Random isotopes in a harmonic honeycomb lattice: the zero-point energy

Atoms of mass 1 on the infinite honeycomb lattice have one displacement x each. A site has 3 neighbours. A bond costs ½K(x_i − x_j)², with K = 1. Independently, with probability 1/2, each atom has its mass multiplied by 3.
Bound the quantum ground-state energy per atom, e, with ħ = 1.

Bounds and ranges, including those in percent, are rounded outwards (lower ends down, upper ends up). Gaps and other percentages come from the printed bounds.

Let ξ = 1 or 1/3 be the factor on an atom's inverse mass, so that ξ_k = ⟨ξᵏ⟩ = 2/3, 5/9, 14/27, 41/81, 122/243. With D the force-constant matrix in mass-weighted coordinates, e = ½ tr √D per atom. This is 0.81782 to 0.81786 if every ξ = 1, and 0.47216 to 0.47219 if every ξ = 1/3. It is jointly concave in the ξ's and, as a trace norm, jointly convex in their square roots. By Jensen's inequality, the uniform crystal with ξ = 2/3 gives e ≤ 0.6678, and that with ξ = 0.622 ≤ ⟨√ξ⟩² gives e ≥ 0.6449. The latter is also the energy of two pure domains, up to rounding.

At most μ₀ = 1 mode per atom can have ω > 0. The moments μ_k = tr Dᵏ per atom are sums over closed walks on the atoms. Staying has the weight 3/m, and stepping along a bond −K/m. Using one atom j times brings a factor ξ_j:
μ₁ = 3ξ₁ = 2
μ₂ = 9ξ₂ + 3ξ₁² = 19/3
μ₃ = 27ξ₃ + 27ξ₁ξ₂ = 24
μ₄ = 81ξ₄ + 108ξ₁ξ₃ + 57ξ₂² + 12ξ₁²ξ₂ = 890/9
μ₅ = 243ξ₅ + 405ξ₁ξ₄ + 450ξ₂ξ₃ + 90ξ₁²ξ₃ + 90ξ₁ξ₂² = 3848/9

Now 2e sums ω over the modes, and μ_k sums ω²ᵏ. By Hölder's inequality, e ≤ ½√(μ₀μ₁) ≤ 0.7072 and e ≥ ½√(μ₁³/μ₂) ≥ 0.5619. Polynomials that are nonnegative for ω ≥ 0 and have no odd power beyond ω, summed over the modes, do better:
(ω − 1)²(ω − 2)²(ω² + 6ω + 11) = ω⁶ − 12ω⁴ + 75ω² − 108ω + 44 ≥ 0, so 216e ≤ 44μ₀ + 75μ₁ − 12μ₂ + μ₃, or e ≤ 0.6575.
ω(ω − 1.5)²(ω − 2)²(244ω³ + 1708ω² + 4309ω + 4116) = 244ω⁸ − 3194ω⁶ + 16155.25ω⁴ − 47655ω² + 37044ω ≥ 0, so 74088e ≥ 47655μ₁ − 16155.25μ₂ + 3194μ₃ − 244μ₄, or e ≥ 0.6144.

Such polynomials with n double roots need the moments up to μ_2n, and the best roots are Gauss nodes. The moments are exact, from an expansion in the fluctuations of ξ with the listed number of terms.
n | μ_2n/μ_(2n−1) | terms | e ≥ | e ≤ | gap/upper bound | seconds from n − 1 to n
2 | 4.12 | 60 | 0.6204 | 0.6571 | 5.6% | 0.005
3 | 4.47 | 274 | 0.6358 | 0.6507 | 2.3% | 0.004
4 | 4.66 | 1154 | 0.6410 | 0.6486 | 1.2% | 0.006
5 | 4.80 | 4670 | 0.6433 | 0.6478 | 0.69% | 0.02
6 | 4.90 | 18406 | 0.64455 | 0.64727 | 0.42% | 0.05
8 | 5.03 | 273066 | 0.64565 | 0.64692 | 0.20% | 1
10 | 5.12 | 3934320 | 0.64608 | 0.64679 | 0.11% | 21
In all, 0.64608 ≤ e ≤ 0.64679.

The random mixture lies 0.1% to 0.3% above two pure domains, so zero-point motion strictly favours demixing. At other probabilities, with n = 9 or the domains for the lower bound:
probability | μ₁ | μ₂ | e ≥ | e ≤ | excess over domains
0.1 | 2.8 | 811/75 | 0.78339 | 0.78404 | 0.01% to 0.11%
0.25 | 2.5 | 109/12 | 0.73207 | 0.73285 | 0.08% to 0.20%
0.75 | 1.5 | 3.75 | 0.55901 | 0.56000 | 0.07% to 0.26%
0.9 | 1.2 | 2.28 | 0.50672 (domains) | 0.50753 | at most 0.16%